Ground-state bootstrap of a double well coupled to three harmonic modes

On the whole of ℝ⁴, with ħ = 1, H = ½(p_x² + p_y² + p_z² + p_w²) + V and
  V = 0.5(x² − 1)² + 2y² + 0.25x²y² + 0.5(z − x²/2)² + 0.5(w − x²)².
Bound the ground energy E₀ on both sides.

Bounds, including derived ones, are rounded outwards (lower ones down, upper ones up). Widths and growth factors come from the printed numbers, and keep two significant digits.

Expanded, V = 1.125x⁴ + 0.25x²y² − 0.5x²z − x²w − x² + 2y² + 0.5z² + 0.5w² + 0.5. The ground state is invariant under y → −y and x → −x. The partial derivatives of V are
  V_x = 4.5x³ + 0.5xy² − xz − 2xw − 2x
  V_y = 0.5x²y + 4y
  V_z = −0.5x² + z
  V_w = −x² + w
Stationarity, ⟨[H, O]⟩ = 0, gives
  O = xp_x: ⟨p_x²⟩ = 4.5⟨x⁴⟩ + 0.5⟨x²y²⟩ − ⟨x²z⟩ − 2⟨x²w⟩ − 2⟨x²⟩
  O = yp_y: ⟨p_y²⟩ = 0.5⟨x²y²⟩ + 4⟨y²⟩
  O = zp_z: ⟨p_z²⟩ = −0.5⟨x²z⟩ + ⟨z²⟩
  O = wp_w: ⟨p_w²⟩ = −⟨x²w⟩ + ⟨w²⟩
  O = p_z: −0.5⟨x²⟩ + ⟨z⟩ = 0
  O = p_w: −⟨x²⟩ + ⟨w⟩ = 0
So E₀ = ⟨ε⟩, with ε = 3.375x⁴ + 0.75x²y² − 1.25x²z − 2.5x²w − 2x² + 4y² + z² + w² + 0.5.

Every state has ⟨O†O⟩ ≥ 0, and the ground state also has ⟨O†[H, O]⟩ ≥ 0, as O cannot lower its energy. For O = ∂_x + W, with a polynomial W, these are ⟨P⟩ ≥ 0 and ⟨N⟩ ≥ 0, where
  P = xV_x + W² − W_x, N = ½V_xx − 2WV_x + 0.5|∇W|², and likewise in the other variables.

From below:
  O = ∂_x + 0.5x: P₁ = 4.5x⁴ + 0.5x²y² − x²z − 2x²w − 1.75x² − 0.5
  O = ∂_y + 2y: P₂ = 0.5x²y² + 8y² − 2
  O = ∂_z + z − 0.5x²: P₃ = 0.25x⁴ − 1.5x²z + 2z² − 1
  O = ∂_w + w − x²: P₄ = x⁴ − 3x²w + 2w² − 1
  ε − 0.5P₁ − 0.5P₂ − 0.5P₃ − 0.5P₄ = 0.5x⁴ + 0.25x²y² − 1.125x² + 2.75
This equals 2.1 + 0.25x²y² + vᵀGv, where the positive pivots of G's Gaussian elimination show that it is a sum of squares:
  v = (x², 1), G = [0.5, −0.5625; −0.5625, 0.65], pivots ≈ 0.50, 0.017
Hence E₀ ≥ 2.1.

From above:
  O = ∂_x + 4x: N₅ = −36x⁴ − 4x²y² + 8x²z + 16x²w + 22.75x² + 0.25y² − 0.5z − w + 7
  O = ∂_y + 2.2y: N₆ = −2.2x²y² + 0.25x² − 17.6y² + 4.42
  O = ∂_z + z: N₇ = x²z − 2z² + 1
  O = ∂_w + w: N₈ = 2x²w − 2w² + 1
  −ε − 0.0962N₅ − 0.229N₆ − 0.505N₇ − 0.507N₈ − 0.024V_z − 0.054V_w = 0.0882x⁴ + 0.1386x²y² − 0.0246x²z − 0.0532x²w − 0.1798x² + 0.00635y² + 0.01z² + 0.014w² + 0.0241z + 0.0422w − 3.19758
This equals −3.32 + 0.00635y² + 0.1386x²y² + vᵀGv:
  v = (w, z, x², 1), G = [0.014, 0, −0.0266, 0.0211; 0, 0.01, −0.0123, 0.01205; −0.0266, −0.0123, 0.0882, −0.0899; 0.0211, 0.01205, −0.0899, 0.12242], pivots ≈ 0.014, 0.010, 0.023, 0.022
Hence E₀ ≤ 3.32.

Give weight 1 to x and y and weight 2 to z, w and each momentum. Both conditions, for all O up to a total weight, and stationarity, for products of two such O, form a semidefinite program in the moments. Its least and greatest ⟨H⟩ bound E₀, and its duals are checked exactly. The width between the bounds is relative to the zero-point energy, E₀ − min V ≈ 2.77.

constraints | free moments | lower | upper | width | seconds
⟨V⟩ with position moments only | 14 | 0 | none | — | 0.08
weight 2, without ⟨O†[H, O]⟩ ≥ 0 | 11 | 2.11 | none | — | 0.1
weight 2 (12 operators) | 11 | 2.11 | 3.29 | 0.43 | 0.2
weight 3 (28 operators) | 36 | 2.757 | 2.92 | 0.059 | 0.3
weight 4 (72 operators) | 87 | 2.76967 | 2.7709 | 4.4×10⁻⁴ | 4
weight 5 (144 operators) | 226 | 2.7697729 | 2.7697869 | 5.1×10⁻⁶ | 58

Trial states give E₀ ≤ 2.812 (Hartree product) and E₀ ≤ 2.7697775 (20 oscillator states a variable). The bootstrap's upper bound passes the first at weight 4.

With constraints left out at weight 4, each bound's distance from the opposite end of the best interval, [2.7697729, 2.7697775], grows by the factor in brackets:

restriction | lower | upper
momenta appear in no product | 2.739 (×290) | 3.20 (×380)
no O above weight 2 mixes variables | 2.741 (×270) | 2.88 (×98)
no O above weight 2 mixes three variables | 2.76967 (×1.0) | 2.7709 (×1.0)
⟨O†O⟩ only to weight 3 | 2.7670 (×26) | 2.792 (×20)
no O of weight 4 acts on y | 2.76955 (×2.1) | 2.7736 (×3.4)

The same constraints bound other means. The further columns are uncertified.

mean of | certified at weight 4 | a loose optimum at weight 2, without ⟨O†[H, O]⟩ ≥ 0 | Hartree product state
z | [0.22834, 0.22908] | 0.55 | 0.21
w | [0.4567, 0.4582] | 1.10 | 0.42
x² | [0.4567, 0.4582] | 1.10 | 0.42
y² | [0.24331, 0.24334] | 0.25 | 0.24
z² | [0.56512, 0.56545] | 0.80 | 0.54
w² | [0.7605, 0.7618] | 1.72 | 0.68
x²y² | [0.10873, 0.10909] | 0 within 10⁻⁴ | 0.10
zw | [0.13025, 0.13089] | 0.61 | 0.088
y²w² | [0.18383, 0.18413] | not fixed | 0.16

O = x + 0.2xz + 0.4xw − 0.15x³ − 0.01xy² has zero mean, ⟨O[H, O]⟩ ≤ 0.6352 and ⟨O²⟩ ≥ 0.6523, so E₁ − E₀ ≤ 0.974 (diagonalization gives 0.865). The variance of x is at least 0.456, so the dipole sum rule makes its polarizability at least 4 × 0.456² ≥ 0.831. The harmonic approximation min V + ½Σω, with min V ≈ 0 and ω ≈ 0.65, 1, 2.12, 3.10, gives 3.435, which is provably too high.